Slowest relaxation of collisions that conserve two charges

N particles react by
A + C ⇌ 2B, k = 4 forward, 1 back
A + D ⇌ B + C, k = 2 forward, 1 back
A + F ⇌ B + E, k = 2 forward, 1 back
B + D ⇌ 2C, k = 1 forward, 2 back
B + F ⇌ C + E, k = 1 forward, 2 back
C + F ⇌ D + E, k = 1 forward, 1 back
at rates k·nn′/N, or k·n(n − 1)/N for like reactants. Bound the master equation's least nonzero decay rate Δ, over all compositions, as N → ∞.

All bounds are rounded outwards (lower ones down, upper ones up). The percentage width comes from the printed bounds.

Write dp/dt = −Hp/N. Detailed balance holds at A:B:C:D:E:F = 1:2:1:1:1:1, so H is similar to a sum of positive terms hᵢⱼ, one for each pair of particles. It conserves n(B) + 2n(C) + 3n(D) − n(E) and n(B) + 2n(C) + 3n(D) + n(F). Two particles: H = [[4,−2], [−4,2]] on AC,BB; H = [[2,−1], [−2,1]] on AD,BC; H = [[2,−1], [−2,1]] on AF,BE; H = [[1,−4], [−1,4]] on BD,CC; H = [[1,−2], [−1,2]] on BF,CE; H = [[1,−1], [−1,1]] on CF,DE; and H = 0 on any other pair. So a pair term has norm 6.

Upper bounds. The fractions obey a′ = −4ac − 2ad − 2af + b² + bc + be, b′ = 8ac + 2ad + 2af − 2b² − bc − bd − be − bf + 2c² + 2ce, c′ = −4ac + 2ad + b² − bc + 2bd + bf − 4c² − 2ce − cf + de, d′ = −2ad + bc − bd + 2c² + cf − de, e′ = 2af − be + bf − 2ce + cf − de, f′ = −2af + be − bf + 2ce − cf + de. Near an equilibrium, linear observables are eigenfunctions up to an error of order 1/√N, so each nonzero eigenvalue x of the linearized dynamics is at least Δ. Among the species present, its matrix is minus the Jacobian. For absent species it is instead minus the rate matrix of one such particle in that background, which counts as lost when a reaction leaves two of them. A search for equilibria with low x gave these examples. By composition A:B:C:D:E:F,
0:0:0:1:0:0 has [[2,0,0,0,0,0], [0,1,0,0,0,0], [0,0,0,0,0,0], [0,0,0,0,0,0], [0,0,0,0,1,0], [0,0,0,0,0,0]], x³(x − 1)²(x − 2) = 0, so Δ ≤ 1.
0:0:0:0:1:0 has [[0,0,0,0,0,0], [0,1,0,0,0,0], [0,0,2,0,0,0], [0,0,0,1,0,0], [0,0,0,0,0,0], [0,0,0,0,0,0]], x³(x − 1)²(x − 2) = 0, so Δ ≤ 1.
0:0:0:0:0:1 has [[2,0,0,0,0,0], [0,1,0,0,0,0], [0,0,1,0,0,0], [0,0,0,0,0,0], [0,0,0,0,0,0], [0,0,0,0,0,0]], x³(x − 1)²(x − 2) = 0, so Δ ≤ 1.
0:0:0:1:0:1 has [[4,0,0,0,0,0], [0,2,0,0,0,0], [0,0,1,0,−1,0], [0,0,0,0,0,0], [0,0,−1,0,1,0], [0,0,0,0,0,0]]/2, x³(x − 1)²(x − 2) = 0, so Δ ≤ 1.
0:0:0:0:2:3 has [[6,−2,0,0,0,0], [−6,5,−4,0,0,0], [0,−3,7,−2,0,0], [0,0,−3,2,0,0], [0,0,0,0,0,0], [0,0,0,0,0,0]]/5, x³(5x − 2)(5x − 7)(5x − 11) = 0, so Δ ≤ 2/5.
8:8:2:1:48:24 has [[58,−66,24,16,−8,16], [−66,107,−160,−8,4,−8], [6,−40,176,−80,3,−6], [2,−1,−40,72,1,−2], [−48,24,72,48,13,−26], [48,−24,−72,−48,−13,26]]/91, x³(753571x³ − 3743012x² + 5417503x − 2275278) = 0, so Δ ≤ 0.7498.

Lower bounds. H² sums products of pair terms that coincide (≥ 0), share one particle (T) or are disjoint (R ≥ 0). If T + tR ≥ κH for n particles and some fixed t, averaging over the n-subsets of N particles gives T + tR(n − 3)/(N − 3) ≥ κH(N − 2)/(n − 2). For large N the left side is at most H², so Δ ≥ κ/(n − 2). For n = 3, κ is the least generalized eigenvalue away from the zero mode. On the worst classes of connected states on which H acts, leaving out repeated spectra:
AAD,ABC,BBB: H = [[4,−1,0], [−4,5,−6], [0,−4,6]], T = [[8,−6,6], [−24,26,−30], [16,−20,24]], κ² − 6κ + 4 = 0, κ = 3 − √5
AAF,ABE: H = [[4,−1], [−4,1]], T = [[8,−2], [−8,2]], κ = 2
ABD,ACC,BBC: H = [[3,−4,−2], [−1,12,−2], [−2,−8,4]], T = [[6,−24,0], [−6,96,−18], [0,−72,18]], 4κ² − 39κ + 54 = 0, κ = (39 − 3√73)/8
ABF,ACE,BBE: H = [[3,−2,−2], [−1,6,−2], [−2,−4,4]], T = [[6,−4,−4], [−2,16,−6], [−4,−12,10]], (κ − 2)(4κ − 11) = 0, κ = 2
ACD,BBD,BCC: H = [[6,−2,−2], [−4,4,−4], [−2,−2,6]], T = [[18,−4,−10], [−8,10,−12], [−10,−6,22]], 4κ² − 25κ + 37 = 0, κ = (25 − √33)/8
ACF,ADE,BBF,BCE: H = [[7,−1,−2,−1], [−1,3,0,−1], [−4,0,4,−2], [−2,−2,−2,4]], T = [[28,−6,−8,−3], [−6,4,4,−3], [−16,8,10,−6], [−6,−6,−6,12]], (κ − 3)(7κ² − 30κ + 5) = 0, κ = (15 − √190)/7
ADD,BCD,CCC: H = [[4,−1,0], [−4,2,−12], [0,−1,12]], T = [[8,−3,12], [−12,12,−108], [4,−9,96]], κ² − 10κ + 15 = 0, κ = 5 − √10
ADF,BCF,BDE,CCE: H = [[4,−1,−1,0], [−2,3,−1,−4], [−2,−1,3,−4], [0,−1,−1,8]], T = [[8,−3,−3,8], [−6,8,2,−28], [−6,2,6,−20], [4,−7,−5,40]], 4κ³ − 33κ² + 70κ − 43 = 0, κ = 1.156
AEF,BEE: H = [[2,−2], [−2,2]], T = [[2,−2], [−2,2]], κ = 1
AFF,BEF,CEE: H = [[4,−1,0], [−4,2,−4], [0,−1,4]], T = [[8,−3,4], [−12,6,−12], [4,−3,8]], (κ − 1)(κ − 3) = 0, κ = 1
BDF,CCF,CDE: H = [[2,−4,−2], [−1,6,−1], [−1,−2,3]], T = [[2,−8,0], [−2,18,−5], [0,−10,5]], 2κ² − 8κ + 5 = 0, κ = (4 − √6)/2
BFF,CEF,DEE: H = [[2,−2,0], [−2,3,−2], [0,−1,2]], T = [[2,−4,4], [−4,7,−6], [2,−3,2]], κ² − 2κ − 1 = 0, κ = 1 − √2
That proves nothing.
For n = 4, t = 1, κ is the least generalized eigenvalue away from the zero mode. On the worst classes of connected states on which H acts, leaving out repeated spectra:
AFFF,BEFF,CEEF,DEEE: H = [[6,−1,0,0], [−6,3,−4,0], [0,−2,5,−3], [0,0,−1,3]], T + R = [[24,−6,4,0], [−36,14,−20,12], [12,−10,22,−18], [0,2,−6,6]], κ³ − 9κ² + 20κ − 4 = 0, κ = 0.2215
BDFF,CCFF,CDEF,DDEE: H = [[3,−4,−2,0], [−1,8,−1,0], [−2,−4,4,−4], [0,0,−1,4]], T + R = [[6,−16,−4,8], [−4,44,−8,4], [−4,−32,18,−24], [2,4,−6,12]], (κ − 6)(5κ² − 22κ + 14) = 0, κ = (11 − √51)/5
BFFF,CEFF,DEEF: H = [[3,−2,0], [−3,4,−2], [0,−2,2]], T + R = [[6,−8,4], [−12,16,−8], [6,−8,4]], κ(κ − 4) = 0, κ = 0
That proves nothing.

Lower bounds on Δ as n grows. Knabe's version uses only the n-particle gap ε and the pair term's norm, and the other columns are κ/(n − 2):
n | largest matrix | gap ε of H ≥ | Knabe (ε − 6)/(n − 2) | t = 0 | t = 1 | t = 100 | seconds
3 | 4 | 2 | none | fails (≈ −0.41) | fails (≈ −0.41) | fails (≈ −0.41) | 0.04
4 | 6 | 2.438 | none | none | none | none | 0.08
5 | 9 | 2.828 | none | 0.131 | 0.131 | 0.131 | 0.3
7 | 18 | 3.656 | none | 0.241 | 0.241 | 0.241 | 0.7
10 | 40 | 4.812 | none | 0.295 | 0.295 | 0.295 | 2

So 0.295 ≤ Δ ≤ 2/5, a width of 26% of the upper bound. A worst state (uncertified) at n = 10, t = 100 has mean composition 1:3:≈0:6:40:50%, against 0:0:0:0:40:60% for the best equilibrium above.